# Anderson's bound from overlapping clusters, with boundary terms: 6 electrons in 6 orbitals of the singlet [SiH3][Si][SiH3] with its Si3–H7, Si3–H8 and Si3–H9 bonds stretched to 1.65 Å

The singlet H₆Si₃ (SMILES [SiH3][Si][SiH3], with its heavy atoms numbered from the left), with its Si3–H7, Si3–H8 and Si3–H9 bonds stretched from 1.47 to 1.65 Å. We keep 6 electrons in 6 atom-centred combinations of RHF/def2-SVP orbitals, and freeze the other 42. They are 1 = sp(Si3→H9), 2 = s(H9), 3 = sp(Si3→H7), 4 = s(H7), 5 = sp(Si2), 6 = p(Si2). Only the Coulomb integrals (pp|qq) and the larger exchange integrals (pq|pq) are kept, and the mean field of the others is included in h. Off-diagonal elements of h that are smaller than 40 millihartree are dropped.

H = Σ h_pq E_pq + ½ Σ (pq|rs) (E_pq E_rs − δ_qr E_ps), where E_pq = a†_p↑ a_q↑ + a†_p↓ a_q↓. It is defined by these rounded integrals, in units of 5 millihartree, with h_pq = h_qp and (pq|rs) = (qp|rs) = (rs|pq). Any others are zero.
h11 = −327, h22 = −320, h33 = −328, h44 = −328, h55 = −295, h66 = −261, h12 = −47, h13 = −8, h15 = 14, h34 = −46, h36 = −10
(11|11) = 93, (11|22) = 74, (11|33) = 76, (11|44) = 53, (11|55) = 35, (11|66) = 37, (22|22) = 148, (22|33) = 53, (22|44) = 40, (22|55) = 27, (22|66) = 29, (33|33) = 92, (33|44) = 73, (33|55) = 36, (33|66) = 39, (44|44) = 149, (44|55) = 31, (44|66) = 32, (55|55) = 88, (55|66) = 72, (66|66) = 77
(13|13) = 8, (56|56) = 13

Proved bounds are rounded outwards, and the gaps between them come from the printed numbers. Means, estimates and other approximate numbers below are rounded one at a time, so a list of them can miss its exact total in the last digit, and one that shows as zero may just be small. The bounds and gains that are used to compare choices come from unrounded coefficients, so a proof with rounded ones can differ from them. Choices that are combined are tuned again together, so their gains do not simply add.

The aim is to bound the lowest energy E of 6 electrons from below. If H is a sum of terms H_c on small clusters, and each has the lowest level e_c, then every H_c − e_c is a sum of squares, and E ≥ Σ e_c. Let z1 = E_11 − 1 be the excess of electrons in orbital 1, S1 its spin, T12 = E_12 + E_21 a hop and P12 = (E_12² + E_21²)/2 a pair hop, and so on.

## A trial state

For an upper bound use a Gutzwiller state ψ. Start from the determinant with these molecular orbitals, given as unnormalized combinations of orbitals 1 to 6:
two electrons in each of (14, 20, 1, 0, 0, 0), (1, 0, 14, 20, 0, 2) and (−1, 1, 0, 0, 20, 0)
Expand it in occupations of the original orbitals, and multiply each term by g_p for every doubly occupied p, with g = (1, 0.6, 1, 0.6, 0.8, 0.8).
Summing exactly over its determinants gives ⟨z⟩ ≈ (−0.07, 0.08, −0.09, 0.07, 0.99, −0.98) and E ≤ −1331.55.

## Making H short-ranged

Choose a few clusters so that every hop and exchange integral lies in one, preferring those whose couplings are strong and share an orbital: A = {1, 2, 3, 4}, B = {1, 2, 5, 6} and C = {1, 3, 4, 6}. We allow at most three clusters of four orbitals, and stop sooner if an extra one would add little in that respect.
In terms of the z, H has the constant −1162.5, the linear terms −9.5 z1 − 23 z2 − 9 z3 − 24.5 z4 − 56.5 z5 − 20 z6, and the repulsion ½ Σ J_pq z_p z_q, with J_pq = (pp|qq) − ½ (pq|pq) for p ≠ q and J_pp = (pp|pp). An exchange integral also contributes (pq|pq)(P_pq − 2 S_p·S_q). The repulsion reaches beyond the clusters, so split it into a part that fits inside them and a long-ranged part W(z) that is a sum of squares when the charges add up to zero. The more is kept inside, the less is lost with W. Tuned numerically for clusters that share each term equally, and rounded, the part inside is
2.5 z1² + 29.6 z2² + 28.7 z3² + 63.3 z4² + 16.7 z5² + 2.3 z6² − 14.2 z1 z2 + 28.3 z1 z3 + 17.1 z1 z4 + 14.3 z1 z5 − z1 z6 + 6.2 z2 z3 + 0.9 z2 z4 + 1.2 z2 z5 − 13.7 z2 z6 + 44.7 z3 z4 − 9.1 z3 z6 − 10.8 z4 z6 + 2.5 z5 z6
Exact elimination shows that the rest, W, is nonnegative for charges that add up to zero. So W(z − m) ≥ 0 for m = (−0.1, 0.1, −0.1, 0.1, 1, −1), which is near ⟨z⟩ and has the same sum as z. Dropping that square leaves W(z) − W(z − m), which has at most a constant and terms that are linear in z. Since Σ z = 0, we can also take a tuned chemical potential μ = −31.5 from every linear term and put it in the constant, which matters because the number of electrons in a cluster is not fixed. Then
H ≥ −1163.075 + 3.94 z1 − 9.11 z2 + 10.08 z3 − 5.07 z4 − 33.39 z5 + 2.04 z6 + 2.5 z1² + 29.6 z2² + 28.7 z3² + 63.3 z4² + 16.7 z5² + 2.3 z6² − 14.2 z1 z2 + 28.3 z1 z3 + 17.1 z1 z4 + 14.3 z1 z5 − z1 z6 + 6.2 z2 z3 + 0.9 z2 z4 + 1.2 z2 z5 − 13.7 z2 z6 + 44.7 z3 z4 − 9.1 z3 z6 − 10.8 z4 z6 + 2.5 z5 z6 − 47 T12 − 8 T13 − 16 S1·S3 + 8 P13 + 14 T15 − 46 T34 − 10 T36 − 26 S5·S6 + 13 P56

## Equal shares

Divide each term about equally among the clusters that contain it:
HA = 1.3 z1 − 4.6 z2 + 5 z3 − 2.5 z4 + 0.8 z1² + 14.8 z2² + 14.3 z3² + 31.6 z4² − 7.1 z1 z2 − 23.5 T12 + 14.2 z1 z3 − 4 T13 − 8 S1·S3 + 4 P13 + 8.6 z1 z4 + 6.2 z2 z3 + 0.9 z2 z4 + 22.4 z3 z4 − 23 T34
HB = 1.3 z1 − 4.51 z2 − 33.39 z5 + z6 + 0.8 z1² + 14.8 z2² + 16.7 z5² + 1.1 z6² − 7.1 z1 z2 − 23.5 T12 + 14.3 z1 z5 + 14 T15 − 0.5 z1 z6 + 1.2 z2 z5 − 13.7 z2 z6 + 2.5 z5 z6 − 26 S5·S6 + 13 P56
HC = 1.34 z1 + 5.08 z3 − 2.57 z4 + 1.04 z6 + 0.9 z1² + 14.4 z3² + 31.7 z4² + 1.2 z6² + 14.1 z1 z3 − 4 T13 − 8 S1·S3 + 4 P13 + 8.5 z1 z4 − 0.5 z1 z6 + 22.3 z3 z4 − 23 T34 − 9.1 z3 z6 − 10 T36 − 10.8 z4 z6

| cluster | lowest level, rounded down, with its three best numbers of electrons |
| --- | --- |
| A | −52.41 with 3 (doublet); −73.69 with 4 (singlet); −55.05 with 5 (doublet) |
| B | −62.95 with 4 (singlet); −62.09 with 5 (doublet); −63.03 with 6 (singlet) |
| C | −39.21 with 2 (singlet); −39.23 with 3 (doublet); −39.25 with 4 (singlet) |

So E ≥ −1163.075 − 73.69 − 63.03 − 39.25 = −1339.045.

## Where the clusters disagree

The bound can be low because we dropped a square, or because the separate ground states of the clusters fail to fit together into one state of all the electrons. To fit, they must at least agree about the orbitals that they share. We compare seven types of operator on those orbitals: charges, squared charges, products of charges, hops, spin couplings, pair hops and hops times charges, by which we mean (z_p + z_q) T_pq. Here are the means in those ground states, for up to three operators of each type, on which they differ most.

| operator | in each cluster | in ψ |
| --- | --- | --- |
| z1 | −0.07 in A, −0.31 in B, −0.04 in C | −0.07 |
| z2 | 0.08 in A, 0.49 in B | 0.08 |
| z6 | 1.00 in B, 0.02 in C | −0.98 |
| z1² | 0.39 in A, 0.52 in B, 0.06 in C | 0.38 |
| z2² | 0.39 in A, 0.56 in B | 0.38 |
| z6² | 1.00 in B, 0.07 in C | 0.98 |
| z1 z2 | −0.38 in A, −0.45 in B | −0.37 |
| T12 | 1.93 in A, 1.61 in B | 1.92 |
| S1·S2 | −0.46 in A, −0.28 in B | −0.46 |
| P12 | 0.38 in A, 0.25 in B | 0.37 |
| (z1 + z2) T12 | 0.00 in A, 0.16 in B | 0.01 |
| T14 | 0.02 in A, −0.11 in C | 0.01 |
| S1·S4 | −0.01 in A, −0.10 in C | 0.00 |
| (z1 + z4) T14 | 0.03 in A, 0.17 in C | 0.02 |
| z1 z6 | −0.32 in B, −0.03 in C | 0.07 |
| T16 | 0.00 in B, 0.36 in C | 0.00 |
| S1·S6 | 0.00 in B, −0.66 in C | 0.00 |
| (z1 + z6) T16 | 0.00 in B, −0.07 in C | 0.00 |
| z3 z4 | −0.38 in A, −0.35 in C | −0.37 |
| P34 | 0.37 in A, 0.33 in C | 0.36 |

Adding x times an operator to one cluster and taking it from another leaves the sum unchanged. To first order it raises the bound by x times the difference of the means, so it should be added where its mean is larger. But that holds only until another level of a cluster becomes its lowest, which can be almost at once, as tuning μ tends to leave two levels nearly tied. So the means are only a guide. Even operators that aren't in H can be moved.

Here is the bound when some types of operator may be moved in the best way, with μ and the split of the repulsion tuned again each time (computed, not proved). With exactly equal shares it is about −1338.78, and all the types together would give about −1334.14. To find which of them matter, add them one at a time, best first. Stop at four, or once all the rest would gain less than 1 millihartree or 8% of the remaining gap to the upper bound. Besides rounding, two things can make a proof fall short of these bounds: its tuning favours small coefficients, and leaves W a safety margin.

Alone: charges, −1336.82; squared charges, −1336.46; products of charges, −1337.15; hops, −1338.27; spin couplings, −1338.52; pair hops, −1338.64; hops times charges, −1337.99. Take the squared charges.

Adding next: charges, −1335.28; products of charges, −1335.45; hops, −1335.91; spin couplings, −1335.60; pair hops, −1336.13; hops times charges, −1335.89. Take the charges.

Adding next: products of charges, −1334.45; hops, −1334.33; spin couplings, −1334.77; pair hops, −1334.67; hops times charges, −1335.20. Take the hops.

## A second bound

Tuned again for that choice, and rounded, the part inside is
5.9 z1² + 41.1 z2² + 14.5 z3² + 48 z4² + 39.4 z5² + 42.3 z6² + 0.6 z1 z2 − 14 z1 z4 − 10.1 z1 z5 + 0.2 z1 z6 − 11.3 z2 z3 − 19.3 z2 z4 − 10.4 z2 z5 + 15.1 z3 z4 + 11.4 z3 z6 + 9.4 z4 z6 + 64.8 z5 z6
Exact elimination shows that the new W is also nonnegative for charges that add up to zero. With the same m, and μ = −2,
H ≥ −1162.612 − 0.48 z1 − 13.86 z2 + 0.12 z3 − 15.36 z4 − 47.27 z5 − 10.98 z6 + 5.9 z1² + 41.1 z2² + 14.5 z3² + 48 z4² + 39.4 z5² + 42.3 z6² + 0.6 z1 z2 − 14 z1 z4 − 10.1 z1 z5 + 0.2 z1 z6 − 11.3 z2 z3 − 19.3 z2 z4 − 10.4 z2 z5 + 15.1 z3 z4 + 11.4 z3 z6 + 9.4 z4 z6 + 64.8 z5 z6 − 47 T12 − 8 T13 − 16 S1·S3 + 8 P13 + 14 T15 − 46 T34 − 10 T36 − 26 S5·S6 + 13 P56

Letting the squared charges, charges and hops move, and rounding, gives
HA = −17.4 z1 − 24.8 z2 + 7.5 z3 + 6.6 z4 + 2.8 z1² + 20.5 z2² + 3.9 z3² + 6.7 z4² + 0.3 z1 z2 − 23.5 T12 − 3.5 T13 − 8 S1·S3 + 4 P13 − 7 z1 z4 + 2.2 T14 − 11.3 z2 z3 − 19.3 z2 z4 + 7.5 z3 z4 − 3.3 T34
HB = 16.5 z1 + 10.94 z2 − 47.27 z5 − 11.8 z6 + 2.9 z1² + 20.6 z2² + 39.4 z5² + 52.6 z6² + 0.3 z1 z2 − 23.5 T12 − 10.1 z1 z5 + 14 T15 + 0.1 z1 z6 − 0.1 T16 − 10.4 z2 z5 + 64.8 z5 z6 − 26 S5·S6 + 13 P56
HC = 0.42 z1 − 7.38 z3 − 21.96 z4 + 0.82 z6 + 0.2 z1² + 10.6 z3² + 41.3 z4² − 10.3 z6² − 4.5 T13 − 8 S1·S3 + 4 P13 − 7 z1 z4 − 2.2 T14 + 0.1 z1 z6 + 0.1 T16 + 7.6 z3 z4 − 42.7 T34 + 11.4 z3 z6 − 10 T36 + 9.4 z4 z6

| cluster | lowest level, rounded down, with its three best numbers of electrons |
| --- | --- |
| A | −42.94 with 3 (doublet); −42.89 with 4 (singlet); −42.86 with 5 (doublet) |
| B | −38.93 with 3 (doublet); −49.49 with 4 (singlet); −49.4 with 5 (doublet) |
| C | −79.52 with 4 (singlet); −79.5 with 5 (doublet); −79.61 with 6 (singlet) |

So E ≥ −1162.612 − 42.94 − 49.49 − 79.61 = −1334.652.

The lower bound is at most 3.11 below the upper bound. Evaluating each nonnegative part in ψ shows where that slack lies.

| part | slack |
| --- | --- |
| the dropped square W(z − m) | 0.08 |
| cluster A, above its lowest level | 0.25 |
| cluster B, above its lowest level | 2.48 |
| cluster C, above its lowest level | 0.29 |
| rounding of the total and of the rows above | 0.01 |

## Result

So, rounding outwards, −1334.66 ≤ E ≤ −1331.55 is proved for this Hamiltonian. The window is 3.11 wide (about 16 millihartree). Diagonalizing in floating point gives E ≈ −1333.94, which isn't part of the proof.

# The same method for 6 electrons in 6 orbitals of the singlet [SiH3][Si][SiH3] with its Si3–H7, Si3–H8 and Si3–H9 bonds stretched to 1.90 Å

The singlet H₆Si₃ (SMILES [SiH3][Si][SiH3], with its heavy atoms numbered from the left), with its Si3–H7, Si3–H8 and Si3–H9 bonds stretched from 1.47 to 1.90 Å. We keep 6 electrons in 6 atom-centred combinations of RHF/def2-SVP orbitals, and freeze the other 42. They are 1 = sp(Si3→H9), 2 = s(H9), 3 = sp(Si3→H7), 4 = s(H7), 5 = sp(Si2), 6 = p(Si2). Only the Coulomb integrals (pp|qq) and the larger exchange integrals (pq|pq) are kept, and the mean field of the others is included in h. Off-diagonal elements of h that are smaller than 40 millihartree are dropped.

H = Σ h_pq E_pq + ½ Σ (pq|rs) (E_pq E_rs − δ_qr E_ps), where E_pq = a†_p↑ a_q↑ + a†_p↓ a_q↓. It is defined by these rounded integrals, in units of 5 millihartree, with h_pq = h_qp and (pq|rs) = (qp|rs) = (rs|pq). Any others are zero.
h11 = −319, h22 = −300, h33 = −319, h44 = −308, h55 = −295, h66 = −259, h12 = −36, h13 = −9, h15 = 14, h34 = −35, h36 = −9
(11|11) = 91, (11|22) = 67, (11|33) = 73, (11|44) = 48, (11|55) = 35, (11|66) = 37, (22|22) = 139, (22|33) = 48, (22|44) = 35, (22|55) = 25, (22|66) = 27, (33|33) = 90, (33|44) = 66, (33|55) = 36, (33|66) = 39, (44|44) = 140, (44|55) = 30, (44|66) = 31, (55|55) = 88, (55|66) = 72, (66|66) = 76
(13|13) = 7, (56|56) = 13

The aim is to bound the lowest energy E of 6 electrons from below.

## A trial state

For an upper bound use a Gutzwiller state ψ. Start from the determinant with these molecular orbitals, given as unnormalized combinations of orbitals 1 to 6:
two electrons in each of (32, 50, 2, −1, −1, 0), (2, −2, 32, 50, 0, 5) and (−3, 3, 0, 0, 50, 0)
Expand it in occupations of the original orbitals, and multiply each term by g_p for every doubly occupied p, with g = (1, 0.5, 1, 0.5, 0.75, 0.75).
Summing exactly over its determinants gives ⟨z⟩ ≈ (−0.06, 0.08, −0.08, 0.06, 0.98, −0.98) and E ≤ −1268.97.

## Making H short-ranged

Choose a few clusters so that every hop and exchange integral lies in one, preferring those whose couplings are strong and share an orbital: A = {1, 2, 3, 5}, B = {1, 3, 4, 6} and C = {1, 3, 5, 6}. We allow at most three clusters of four orbitals, and stop sooner if an extra one would add little in that respect.
In terms of the z, H has the constant −1141, the linear terms −17 z1 − 28.5 z2 − 15.5 z3 − 28 z4 − 59.5 z5 − 21.5 z6, and the repulsion ½ Σ J_pq z_p z_q, with J_pq = (pp|qq) − ½ (pq|pq) for p ≠ q and J_pp = (pp|pp). An exchange integral also contributes (pq|pq)(P_pq − 2 S_p·S_q). The repulsion reaches beyond the clusters, so split it into a part that fits inside them and a long-ranged part W(z) that is a sum of squares when the charges add up to zero. Tuned numerically for clusters that share each term equally, and rounded, the part inside is
15.4 z1² + 54.1 z2² + 0.6 z3² + 46.7 z4² + 6.8 z5² + 19.7 z6² + 22.2 z1 z2 − 1.8 z1 z3 − 3.9 z1 z4 − 13.2 z1 z5 − 0.5 z1 z6 − 5.5 z2 z3 − 14.3 z2 z5 − 1.2 z3 z4 − 8 z3 z5 + 1.9 z3 z6 + 9.3 z4 z6 + 11.2 z5 z6
Exact elimination shows that the rest, W, is nonnegative for charges that add up to zero. So W(z − m) ≥ 0 for m = (−0.1, 0.1, −0.1, 0.1, 1, −1), which is near ⟨z⟩ and has the same sum as z. Dropping that square leaves W(z) − W(z − m), which has at most a constant and terms that are linear in z. Since Σ z = 0, we can also take a tuned chemical potential μ = −25.1 from every linear term and put it in the constant, which matters because the number of electrons in a cluster is not fixed. Then
H ≥ −1142.521 + 15.32 z1 + 5.65 z2 + 12.56 z3 + 1.65 z4 − 16.59 z5 + 18.71 z6 + 15.4 z1² + 54.1 z2² + 0.6 z3² + 46.7 z4² + 6.8 z5² + 19.7 z6² + 22.2 z1 z2 − 1.8 z1 z3 − 3.9 z1 z4 − 13.2 z1 z5 − 0.5 z1 z6 − 5.5 z2 z3 − 14.3 z2 z5 − 1.2 z3 z4 − 8 z3 z5 + 1.9 z3 z6 + 9.3 z4 z6 + 11.2 z5 z6 − 36 T12 − 9 T13 − 14 S1·S3 + 7 P13 + 14 T15 − 35 T34 − 9 T36 − 26 S5·S6 + 13 P56

## Equal shares

Divide each term about equally among the clusters that contain it:
HA = 5.1 z1 + 5.65 z2 + 4.2 z3 − 8.3 z5 + 5.1 z1² + 54.1 z2² + 0.2 z3² + 3.4 z5² + 22.2 z1 z2 − 36 T12 − 0.6 z1 z3 − 3 T13 − 4.7 S1·S3 + 2.3 P13 − 6.6 z1 z5 + 7 T15 − 5.5 z2 z3 − 14.3 z2 z5 − 4 z3 z5
HB = 5.1 z1 + 4.2 z3 + 1.65 z4 + 9.4 z6 + 5.1 z1² + 0.2 z3² + 46.7 z4² + 9.8 z6² − 0.6 z1 z3 − 3 T13 − 4.7 S1·S3 + 2.3 P13 − 3.9 z1 z4 − 0.3 z1 z6 − 1.2 z3 z4 − 35 T34 + 0.9 z3 z6 − 4.5 T36 + 9.3 z4 z6
HC = 5.12 z1 + 4.16 z3 − 8.29 z5 + 9.31 z6 + 5.2 z1² + 0.2 z3² + 3.4 z5² + 9.9 z6² − 0.6 z1 z3 − 3 T13 − 4.6 S1·S3 + 2.4 P13 − 6.6 z1 z5 + 7 T15 − 0.2 z1 z6 − 4 z3 z5 + z3 z6 − 4.5 T36 + 11.2 z5 z6 − 26 S5·S6 + 13 P56

| cluster | lowest level, rounded down, with its three best numbers of electrons |
| --- | --- |
| A | −61.93 with 4 (singlet); −62.13 with 5 (doublet); −62.11 with 6 (singlet) |
| B | −51.04 with 2 (singlet); −50.91 with 3 (doublet); −50.82 with 4 (singlet) |
| C | −24.47 with 3 (doublet); −24.52 with 4 (singlet); −24.54 with 5 (doublet) |

So E ≥ −1142.521 − 62.13 − 51.04 − 24.54 = −1280.231.

## Where the clusters disagree

The bound can be low because we dropped a square, or because the separate ground states of the clusters fail to fit together into one state of all the electrons. Here are the means in those ground states, for up to three operators of each type, on which they differ most.

| operator | in each cluster | in ψ |
| --- | --- | --- |
| z1 | −0.05 in A, −0.99 in B, 0.14 in C | −0.06 |
| z3 | 0.00 in A, −0.07 in B, 0.76 in C | −0.08 |
| z6 | −0.98 in B, −0.75 in C | −0.98 |
| z1² | 0.39 in A, 0.99 in B, 0.15 in C | 0.35 |
| z3² | 0.00 in A, 0.35 in B, 0.77 in C | 0.35 |
| z6² | 0.98 in B, 0.86 in C | 0.98 |
| T13 | 0.12 in A, 0.17 in B, 0.60 in C | 0.18 |
| (z1 + z3) T13 | −0.01 in A, −0.13 in B, 0.54 in C | −0.02 |
| (z1 + z5) T15 | −0.17 in A, −0.35 in C | −0.17 |
| z1 z6 | 0.97 in B, −0.11 in C | 0.05 |
| z3 z5 | 0.00 in A, 0.64 in C | −0.08 |
| T35 | 0.01 in A, 0.12 in C | 0.01 |
| z3 z6 | 0.05 in B, −0.68 in C | 0.07 |
| T36 | 0.30 in B, 0.95 in C | 0.29 |
| S3·S6 | 0.00 in B, −0.10 in C | 0.00 |
| P36 | 0.00 in B, 0.09 in C | 0.00 |
| (z3 + z6) T36 | −0.22 in B, −0.05 in C | −0.20 |

Here is the bound when some types of operator may be moved in the best way, with μ and the split of the repulsion tuned again each time (computed, not proved). With exactly equal shares it is about −1279.92, and all the types together would give about −1271.35.

Alone: charges, −1277.26; squared charges, −1276.95; products of charges, −1277.45; hops, −1277.44; spin couplings, −1278.80; pair hops, −1279.65; hops times charges, −1278.94. Take the squared charges.

Adding next: charges, −1274.23; products of charges, −1275.38; hops, −1275.92; spin couplings, −1276.65; pair hops, −1276.82; hops times charges, −1276.49. Take the charges.

Adding next: products of charges, −1273.31; hops, −1273.14; spin couplings, −1273.92; pair hops, −1273.98; hops times charges, −1273.83. Take the hops.

Adding next: products of charges, −1272.26; spin couplings, −1272.55; pair hops, −1272.66; hops times charges, −1273.09. Take the products of charges.

## A second bound

Tuned again for that choice, and rounded, the part inside is
17.1 z1² + 54 z2² + 13.8 z3² + 50.5 z4² + 33.5 z5² + 26.5 z6² + 23.2 z1 z2 + 10 z1 z3 + 0.2 z1 z4 − 3.8 z1 z5 − 2.8 z1 z6 + 1.3 z2 z3 − z2 z5 + 15.3 z3 z4 − 5.7 z3 z5 − 3.7 z3 z6 + 43.5 z5 z6
Exact elimination shows that the new W is also nonnegative for charges that add up to zero. With the same m, and μ = −25,
H ≥ −1141.001 + 4.53 z1 − 6.95 z2 + 6.05 z3 − 6.45 z4 − 37.95 z5 + 0.05 z6 + 17.1 z1² + 54 z2² + 13.8 z3² + 50.5 z4² + 33.5 z5² + 26.5 z6² + 23.2 z1 z2 + 10 z1 z3 + 0.2 z1 z4 − 3.8 z1 z5 − 2.8 z1 z6 + 1.3 z2 z3 − z2 z5 + 15.3 z3 z4 − 5.7 z3 z5 − 3.7 z3 z6 + 43.5 z5 z6 − 36 T12 − 9 T13 − 14 S1·S3 + 7 P13 + 14 T15 − 35 T34 − 9 T36 − 26 S5·S6 + 13 P56

Letting the squared charges, charges, hops and products of charges move, and rounding, gives
HA = 4.8 z1 − 6.95 z2 + 0.4 z3 + 0.1 z5 + 17 z1² + 54 z2² − 0.1 z5² + 23.2 z1 z2 − 36 T12 + 6 z1 z3 − 4.1 T13 − 4.7 S1·S3 + 2.3 P13 − 0.8 z1 z5 + 7 T15 + 1.3 z2 z3 − z2 z5 − 0.1 z3 z5
HB = 0.3 z1 + 3.4 z3 − 6.45 z4 + 0.1 z1² + 13.7 z3² + 50.5 z4² − 0.1 z6² + 5.1 z1 z3 − 3.7 T13 − 4.7 S1·S3 + 2.3 P13 + 0.2 z1 z4 − 0.1 z1 z6 + 15.3 z3 z4 − 35 T34 − 0.1 z3 z6 − 6.2 T36
HC = −0.57 z1 + 2.25 z3 − 38.05 z5 + 0.05 z6 + 0.1 z3² + 33.6 z5² + 26.6 z6² − 1.1 z1 z3 − 1.2 T13 − 4.6 S1·S3 + 2.4 P13 − 3 z1 z5 + 7 T15 − 2.7 z1 z6 − 5.6 z3 z5 − 3.6 z3 z6 − 2.8 T36 + 43.5 z5 z6 − 26 S5·S6 + 13 P56

| cluster | lowest level, rounded down, with its three best numbers of electrons |
| --- | --- |
| A | −54.08 with 2 (singlet); −54.02 with 3 (doublet); −54.03 with 4 (singlet) |
| B | −51.39 with 4 (singlet); −51.42 with 5 (doublet); −51.45 with 6 (singlet) |
| C | −26.13 with 2 (singlet); −26.11 with 3 (doublet); −26.11 with 4 (singlet) |

So E ≥ −1141.001 − 54.08 − 51.45 − 26.13 = −1272.661.

The lower bound is at most 3.70 below the upper bound.

| part | slack |
| --- | --- |
| the dropped square W(z − m) | 0.03 |
| cluster A, above its lowest level | 0.25 |
| cluster B, above its lowest level | 0.21 |
| cluster C, above its lowest level | 3.19 |
| rounding of the total and of the rows above | 0.02 |

## Result

So, rounding outwards, −1272.67 ≤ E ≤ −1268.97 is proved for this Hamiltonian. The window is 3.70 wide (about 19 millihartree). Diagonalizing in floating point gives E ≈ −1271.29, which isn't part of the proof.

# The same method for 6 electrons in 6 orbitals of the singlet [SiH3][Si][SiH3] with its Si3–H7, Si3–H8 and Si3–H9 bonds stretched to 2.20 Å

The singlet H₆Si₃ (SMILES [SiH3][Si][SiH3], with its heavy atoms numbered from the left), with its Si3–H7, Si3–H8 and Si3–H9 bonds stretched from 1.47 to 2.20 Å. We keep 6 electrons in 6 atom-centred combinations of RHF/def2-SVP orbitals, and freeze the other 42. They are 1 = sp(Si3→H9), 2 = s(H9), 3 = sp(Si3→H7), 4 = s(H7), 5 = sp(Si2), 6 = p(Si2). Only the Coulomb integrals (pp|qq) and the larger exchange integrals (pq|pq) are kept, and the mean field of the others is included in h. Off-diagonal elements of h that are smaller than 40 millihartree are dropped.

H = Σ h_pq E_pq + ½ Σ (pq|rs) (E_pq E_rs − δ_qr E_ps), where E_pq = a†_p↑ a_q↑ + a†_p↓ a_q↓. It is defined by these rounded integrals, in units of 5 millihartree, with h_pq = h_qp and (pq|rs) = (qp|rs) = (rs|pq). Any others are zero.
h11 = −306, h22 = −279, h33 = −304, h44 = −287, h55 = −296, h66 = −258, h12 = −26, h13 = −8, h15 = 16, h34 = −25, h36 = −9
(11|11) = 86, (11|22) = 58, (11|33) = 70, (11|44) = 43, (11|55) = 35, (11|66) = 38, (22|22) = 130, (22|33) = 43, (22|44) = 31, (22|55) = 25, (22|66) = 26, (33|33) = 85, (33|44) = 58, (33|55) = 36, (33|66) = 39, (44|44) = 131, (44|55) = 29, (44|66) = 29, (55|55) = 88, (55|66) = 72, (66|66) = 76
(13|13) = 6, (56|56) = 13

The aim is to bound the lowest energy E of 6 electrons from below.

## A trial state

For an upper bound use a Gutzwiller state ψ. Start from the determinant with these molecular orbitals, given as unnormalized combinations of orbitals 1 to 6:
two electrons in each of (11, 20, 1, −1, 0, 0), (1, −1, 11, 20, 0, 2) and (−1, 1, 0, 0, 10, 0)
Expand it in occupations of the original orbitals, and multiply each term by g_p for every doubly occupied p, with g = (1, 0.4, 1, 0.4, 0.7, 0.7).
Summing exactly over its determinants gives ⟨z⟩ ≈ (−0.04, 0.09, −0.10, 0.07, 0.95, −0.97) and E ≤ −1199.49.

## Making H short-ranged

Choose a few clusters so that every hop and exchange integral lies in one, preferring those whose couplings are strong and share an orbital: A = {1, 2, 3, 5}, B = {1, 3, 4, 6} and C = {1, 3, 5, 6}. We allow at most three clusters of four orbitals, and stop sooner if an extra one would add little in that respect.
In terms of the z, H has the constant −1107.5, the linear terms −22 z1 − 31 z2 − 18.5 z3 − 31.5 z4 − 61.5 z5 − 22.5 z6, and the repulsion ½ Σ J_pq z_p z_q, with J_pq = (pp|qq) − ½ (pq|pq) for p ≠ q and J_pp = (pp|pp). An exchange integral also contributes (pq|pq)(P_pq − 2 S_p·S_q). The repulsion reaches beyond the clusters, so split it into a part that fits inside them and a long-ranged part W(z) that is a sum of squares when the charges add up to zero. Tuned numerically for clusters that share each term equally, and rounded, the part inside is
15.3 z1² + 50.7 z2² + 2.7 z3² + 45.8 z4² + 6.2 z5² + 20.6 z6² + 16.1 z1 z2 + 2.8 z1 z3 − 1.8 z1 z4 − 16.3 z1 z5 − 0.8 z1 z6 − 7.3 z2 z3 − 13.8 z2 z5 − 1.4 z3 z4 − 10.7 z3 z5 + 0.2 z3 z6 + 8.5 z4 z6 + 12 z5 z6
Exact elimination shows that the rest, W, is nonnegative for charges that add up to zero. So W(z − m) ≥ 0 for m = (0, 0.1, −0.1, 0.1, 0.9, −1), which is near ⟨z⟩ and has the same sum as z. Dropping that square leaves W(z) − W(z − m), which has at most a constant and terms that are linear in z. Since Σ z = 0, we can also take a tuned chemical potential μ = −27.3 from every linear term and put it in the constant, which matters because the number of electrons in a cluster is not fixed. Then
H ≥ −1108.448 + 14.92 z1 + 6.15 z2 + 15.04 z3 + 2.5 z4 − 17.55 z5 + 18.92 z6 + 15.3 z1² + 50.7 z2² + 2.7 z3² + 45.8 z4² + 6.2 z5² + 20.6 z6² + 16.1 z1 z2 + 2.8 z1 z3 − 1.8 z1 z4 − 16.3 z1 z5 − 0.8 z1 z6 − 7.3 z2 z3 − 13.8 z2 z5 − 1.4 z3 z4 − 10.7 z3 z5 + 0.2 z3 z6 + 8.5 z4 z6 + 12 z5 z6 − 26 T12 − 8 T13 − 12 S1·S3 + 6 P13 + 16 T15 − 25 T34 − 9 T36 − 26 S5·S6 + 13 P56

## Equal shares

Divide each term about equally among the clusters that contain it:
HA = 5 z1 + 6.15 z2 + 5 z3 − 8.8 z5 + 5.1 z1² + 50.7 z2² + 0.9 z3² + 3.1 z5² + 16.1 z1 z2 − 26 T12 + 0.9 z1 z3 − 2.7 T13 − 4 S1·S3 + 2 P13 − 8.2 z1 z5 + 8 T15 − 7.3 z2 z3 − 13.8 z2 z5 − 5.3 z3 z5
HB = 5 z1 + 5 z3 + 2.5 z4 + 9.5 z6 + 5.1 z1² + 0.9 z3² + 45.8 z4² + 10.3 z6² + 0.9 z1 z3 − 2.7 T13 − 4 S1·S3 + 2 P13 − 1.8 z1 z4 − 0.4 z1 z6 − 1.4 z3 z4 − 25 T34 + 0.1 z3 z6 − 4.5 T36 + 8.5 z4 z6
HC = 4.92 z1 + 5.04 z3 − 8.75 z5 + 9.42 z6 + 5.1 z1² + 0.9 z3² + 3.1 z5² + 10.3 z6² + z1 z3 − 2.6 T13 − 4 S1·S3 + 2 P13 − 8.1 z1 z5 + 8 T15 − 0.4 z1 z6 − 5.4 z3 z5 + 0.1 z3 z6 − 4.5 T36 + 12 z5 z6 − 26 S5·S6 + 13 P56

| cluster | lowest level, rounded down, with its three best numbers of electrons |
| --- | --- |
| A | −42.28 with 4 (singlet); −43.41 with 5 (doublet); −43.36 with 6 (singlet) |
| B | −32.56 with 2 (singlet); −32.53 with 3 (doublet); −32.51 with 4 (singlet) |
| C | −25.37 with 3 (doublet); −25.37 with 4 (singlet); −25 with 5 (doublet) |

So E ≥ −1108.448 − 43.41 − 32.56 − 25.37 = −1209.788.

## Where the clusters disagree

The bound can be low because we dropped a square, or because the separate ground states of the clusters fail to fit together into one state of all the electrons. Here are the means in those ground states, for up to three operators of each type, on which they differ most.

| operator | in each cluster | in ψ |
| --- | --- | --- |
| z1 | −0.02 in A, −0.98 in B, −0.29 in C | −0.04 |
| z3 | 0.00 in A, −0.10 in B, −0.61 in C | −0.10 |
| z5 | 0.96 in A, 0.55 in C | 0.95 |
| z1² | 0.34 in A, 0.98 in B, 0.37 in C | 0.32 |
| z3² | 0.01 in A, 0.32 in B, 0.61 in C | 0.32 |
| z5² | 0.96 in A, 0.80 in C | 0.95 |
| T13 | 0.15 in A, 0.23 in B, 0.89 in C | 0.27 |
| (z1 + z3) T13 | 0.00 in A, −0.19 in B, −0.78 in C | −0.03 |
| T15 | −0.38 in A, −0.89 in C | −0.46 |
| S1·S5 | −0.01 in A, −0.11 in C | −0.01 |
| P15 | 0.01 in A, 0.08 in C | 0.01 |
| (z1 + z5) T15 | −0.27 in A, −0.18 in C | −0.29 |
| z1 z6 | 0.93 in B, 0.18 in C | 0.04 |
| T16 | 0.06 in B, 0.38 in C | 0.02 |
| (z1 + z6) T16 | −0.06 in B, −0.18 in C | 0.00 |
| z3 z5 | 0.00 in A, −0.35 in C | −0.10 |
| z3 z6 | 0.06 in B, 0.35 in C | 0.08 |

Here is the bound when some types of operator may be moved in the best way, with μ and the split of the repulsion tuned again each time (computed, not proved). With exactly equal shares it is about −1209.70, and all the types together would give about −1202.04.

Alone: charges, −1207.41; squared charges, −1206.41; products of charges, −1207.95; hops, −1208.81; spin couplings, −1209.11; pair hops, −1209.36; hops times charges, −1208.81. Take the squared charges.

Adding next: charges, −1204.22; products of charges, −1205.16; hops, −1205.69; spin couplings, −1206.12; pair hops, −1206.22; hops times charges, −1206.20. Take the charges.

Adding next: products of charges, −1203.44; hops, −1203.55; spin couplings, −1203.99; pair hops, −1203.96; hops times charges, −1203.97. Take the products of charges.

Adding next: hops, −1202.77; spin couplings, −1203.35; pair hops, −1203.42; hops times charges, −1203.28. Take the hops.

## A second bound

Tuned again for that choice, and rounded, the part inside is
16.8 z1² + 51.5 z2² + 13.3 z3² + 48 z4² + 32.5 z5² + 25.5 z6² + 18.4 z1 z2 + 11.7 z1 z3 − 0.6 z1 z4 − 2.6 z1 z5 − 0.6 z1 z6 + 0.4 z2 z3 + 11.4 z3 z4 − 4.6 z3 z5 − 2.6 z3 z6 − z4 z6 + 41.5 z5 z6
Exact elimination shows that the new W is also nonnegative for charges that add up to zero. With the same m, and μ = −26.4,
H ≥ −1107.501 + 2.43 z1 − 6.56 z2 + 5.92 z3 − 7.06 z4 − 37.06 z5 + 1.94 z6 + 16.8 z1² + 51.5 z2² + 13.3 z3² + 48 z4² + 32.5 z5² + 25.5 z6² + 18.4 z1 z2 + 11.7 z1 z3 − 0.6 z1 z4 − 2.6 z1 z5 − 0.6 z1 z6 + 0.4 z2 z3 + 11.4 z3 z4 − 4.6 z3 z5 − 2.6 z3 z6 − z4 z6 + 41.5 z5 z6 − 26 T12 − 8 T13 − 12 S1·S3 + 6 P13 + 16 T15 − 25 T34 − 9 T36 − 26 S5·S6 + 13 P56

Letting the squared charges, charges, products of charges and hops move, and rounding, gives
HA = 2.3 z1 − 6.56 z2 + 0.4 z3 + 16.6 z1² + 51.5 z2² + 0.1 z3² − 0.3 z5² + 18.4 z1 z2 − 26 T12 + 6.8 z1 z3 − 3.7 T13 − 4 S1·S3 + 2 P13 − 0.7 z1 z5 + 7.2 T15 + 0.4 z2 z3 − 0.2 z3 z5
HB = 0.5 z1 + 3.5 z3 − 7.06 z4 + 0.2 z6 + 0.1 z1² + 13.1 z3² + 48 z4² − 0.2 z6² + 6 z1 z3 − 3.3 T13 − 4 S1·S3 + 2 P13 − 0.6 z1 z4 − 0.1 z1 z6 + 0.1 T16 + 11.4 z3 z4 − 25 T34 + 0.2 z3 z6 − 5.8 T36 − z4 z6
HC = −0.37 z1 + 2.02 z3 − 37.06 z5 + 1.74 z6 + 0.1 z1² + 0.1 z3² + 32.8 z5² + 25.7 z6² − 1.1 z1 z3 − T13 − 4 S1·S3 + 2 P13 − 1.9 z1 z5 + 8.8 T15 − 0.5 z1 z6 − 0.1 T16 − 4.4 z3 z5 − 2.8 z3 z6 − 3.2 T36 + 41.5 z5 z6 − 26 S5·S6 + 13 P56

| cluster | lowest level, rounded down, with its three best numbers of electrons |
| --- | --- |
| A | −35.28 with 4 (singlet); −35.24 with 5 (doublet); −35.25 with 6 (singlet) |
| B | −33.17 with 2 (singlet); −33.11 with 3 (doublet); −33.14 with 4 (singlet) |
| C | −27.01 with 4 (triplet); −27.02 with 5 (doublet); −27.08 with 6 (singlet) |

So E ≥ −1107.501 − 35.28 − 33.17 − 27.08 = −1203.031.

The lower bound is at most 3.55 below the upper bound.

| part | slack |
| --- | --- |
| the dropped square W(z − m) | 0.06 |
| cluster A, above its lowest level | 0.24 |
| cluster B, above its lowest level | 0.26 |
| cluster C, above its lowest level | 2.98 |
| rounding of the total and of the rows above | 0.01 |

## Result

So, rounding outwards, −1203.04 ≤ E ≤ −1199.49 is proved for this Hamiltonian. The window is 3.55 wide (about 18 millihartree). Diagonalizing in floating point gives E ≈ −1201.92, which isn't part of the proof.